Two qubits with Heisenberg exchange, and two modes with bond and rotating-wave coupling

With Pauli matrices X, Y, Z and untruncated oscillators a and b, in units of a's quantum,
H = X₁X₂ + Y₁Y₂ + Z₁Z₂ + a†a + b†b + 0.25(X₁X₂ + Y₁Y₂ + Z₁Z₂)(a + a†) + [(0.6X₁ − 0.6iY₁)b† + h.c.].
Bound the ground energy E from below, by sums of squares and by constraints on the ground state's moments.

Bounds are rounded outwards (lower ones down, upper ones up). Gaps and percentages come from the printed numbers, unless stated otherwise.

H is real and commutes with Z₁Z₂(−1)^(b†b). A Ritz state with up to 10 quanta gives E ≤ −3.67636217, which is S ≈ 0.676 below the uncoupled level at −3.000. Dropping the squares A†A with A = 0.25(X₁X₂ + Y₁Y₂ + Z₁Z₂) + a and A†A with A = 0.6X₁ − 0.6iY₁ + b leaves −0.9075 − 0.72Z₁ + 1.125(X₁X₂ + Y₁Y₂ + Z₁Z₂), so E ≥ −4.3949, a gap of 1.1 S.

Any other squares A†A may be dropped too, if what remains acts on the qubits alone. Letting A combine a, a†, b, b† and qubit operators of the same symmetry gives −3.6991, closing 97% of that gap. Further terms in A, the best pair first, with the runners-up in brackets:
X₂b and X₂b†: −3.6919, 98% closed (in their place, the pair with iY₂b would reach about −3.6919 and that with X₂a −3.6919).
Y₁Y₂a and Y₁Y₂a†: −3.6804, 99% closed (in their place, the pair with Z₁Z₂a would reach about −3.6826 and that with iY₂b −3.6833).
iZ₁Y₂b and iZ₁Y₂b†: −3.676406, 99.99% closed (in their place, the pair with Z₁X₂b would reach about −3.677532 and that with iY₂b −3.677567).

Pruned and rounded, such a certificate is H = R + Σ Qᵢⱼvᵢ†vⱼ, with Q positive semidefinite and given by its lower triangle:
v = (1, Z₂, X₁X₂, iX₁Y₂, iY₁X₂, Y₁Y₂, a, X₂b, X₂b†, Y₁Y₂a),
Q = [0.458; −0.332, 0.432; 0.092, 0.203, 0.645; −0.536, 0.406, −0.112, 0.674; −0.203, −0.069, −0.365, 0.268, 0.392; 0.433, −0.526, −0.12, −0.478, 0.108, 0.765; 0.079, 0.006, 0.25, 0, 0.006, 0.204, 0.5; 0.214, 0.212, 0.566, −0.261, −0.563, −0.26, 0, 0.881; −0.214, 0.212, 0.034, 0.261, 0.037, −0.26, 0, 0, 0.119; 0.046, −0.006, −0.25, 0, −0.006, −0.079, 0, 0, 0, 0.5].
Expanding reproduces H's terms with oscillators, for example:
X₁b: 0.566 + 0.034 = 0.6
iY₁b: 0.563 + 0.037 = 0.6
X₁X₂a: 0.25
Y₁Y₂a: 0.046 + 0.204 = 0.25
Z₁Z₂a: 0.25
a†a: 0.5 + 0.5 = 1
b†b: 0.881 + 0.119 = 1
a: 0.079 − 0.079 = 0
Z₂a: 0.006 − 0.006 = 0
X₂b: 0.214 − 0.214 = 0
What remains is R = −3.485 + 0.226Z₁ + 0.224Z₂ + 0.004(X₁X₂ − Y₁Y₂) + 0.224Z₁Z₂, whose lowest eigenvalue gives E ≥ −3.712. This short version closes 95% of the first gap.

Allowing every A that is linear in the oscillators is the same as minimizing ⟨H⟩ over moments of degree 2 with all ⟨A†A⟩ ≥ 0, and gives −3.6763648. An eigenstate also has ⟨[H, O]⟩ = 0, which that optimum violates. Of the most violated cases, these four gain most, with shares from unrounded bounds:
[H, Z₁Z₂a] = −0.25 + 0.25(X₁X₂ + Y₁Y₂) − Z₁Z₂a − 1.2(X₁Z₂ab − X₁Z₂b†a) − 1.2i(Y₁Z₂ab + Y₁Z₂b†a) has the mean 4.2e-4. Imposed alone, it closes 4.5% of what is left.
[H, Z₂a] = −0.25Z₁ − 0.25i(X₁Y₂ − Y₁X₂) − Z₂a − 2i(X₁Y₂a − Y₁X₂a) − 0.5i(X₁Y₂a² + X₁Y₂a†a − Y₁X₂a² − Y₁X₂a†a) has the mean −5.7e-4. Imposed alone, it closes 2.0% of what is left.
[H, iX₁Y₂a] = 0.25(Z₁ − Z₂) − 0.25iY₁X₂ + 2(Z₁a − Z₂a) − iX₁Y₂a + 0.5(Z₁a² + Z₁a†a − Z₂a² − Z₂a†a) + 1.2i(Z₁Y₂ab − Z₁Y₂b†a) has the mean −3.6e-4. Imposed alone, it closes under 1% of what is left.
[H, iY₁X₂a] = −0.25(Z₁ − Z₂) − 0.25iX₁Y₂ − 2(Z₁a − Z₂a) − iY₁X₂a − 0.5(Z₁a² + Z₁a†a − Z₂a² − Z₂a†a) − 1.2(Z₁X₂ab + Z₁X₂b†a) has the mean 3.6e-4. Imposed alone, it closes under 1% of what is left.
A ground state has ⟨O†[H, O]⟩ ≥ 0 as well, since O cannot lower its energy. The cases that limit the fourth moments are
O = a²: ⟨0.5(X₁X₂a†²a + Y₁Y₂a†²a + Z₁Z₂a†²a) + 2a†²a²⟩ ≤ 0.
O = ab: ⟨0.6X₁a†b†a − 0.6iY₁a†b†a + 0.25(X₁X₂a†b†b + Y₁Y₂a†b†b + Z₁Z₂a†b†b) + 2a†b†ab⟩ ≤ 0.
O = b²: ⟨1.2X₁b†²b − 1.2iY₁b†²b + 2b†²b²⟩ ≤ 0.

In the table O runs over the products whose commutator fits the degree, and ⟨Oᵢ†[H, Oⱼ]⟩ is a positive matrix. A row keeps the bound from a subset of its constraints if that came out higher.
constraints | moments | lower bound | gap/S | time
degree 2: squares | 65 | −3.6763648 | 3.9e-6 | 10 ms
and [H, O] | 65 | −3.6763634 | 1.8e-6 | 10 ms
and O†[H, O] | 65 | −3.6763634 | 1.8e-6 | 30 ms
degree 4: squares alone | 291 | −3.6763648 | 3.9e-6 | 0.1 s
and O†[H, O] for O = a², ab, b² | 291 | −3.67636220 | 4.4e-8 | 0.2 s
and [H, O] | 291 | −3.67636219* | 3.0e-8 | 0.2 s
and O†[H, O] | 291 | −3.67636219* | 3.0e-8 | 0.4 s
*Proved, but the solver was too inaccurate to tell whether these constraints give more.
Squares of degree 4 alone gain nothing, as their quartic terms cannot cancel. The solver's residuals are bounded with the ground state's ‖aᵏψ‖ ≤ 0.75ᵏ and ‖bᵏψ‖ ≤ 1.2ᵏ, which follow from taking those powers for O. Maximizing ⟨H⟩ under the last row's constraints gives E ≤ −3.6763621 with no trial state.

With ⟨H⟩ held below the Ritz bound, the sixth row encloses these moments of the equal mixture of ground states:
moment | first row's optimum (uncertified) | proved
⟨X₁X₂⟩ | −0.981 | [−0.9810, −0.9809]
⟨Y₁Y₂⟩ | −0.981 | [−0.9810, −0.9809]
⟨Z₁Z₂⟩ | −0.964 | [−0.9638, −0.9637]
⟨X₁b⟩ | −0.095 | [−0.0955, −0.0954]
⟨iY₁b⟩ | −0.095 | [−0.0955, −0.0954]
⟨X₁X₂a⟩ | −0.720 | [−0.7203, −0.7202]
⟨Y₁Y₂a⟩ | −0.720 | [−0.7203, −0.7202]
⟨Z₁Z₂a⟩ | −0.710 | [−0.7100, −0.7099]
⟨a²⟩ | 0.538 | [0.5376, 0.5377]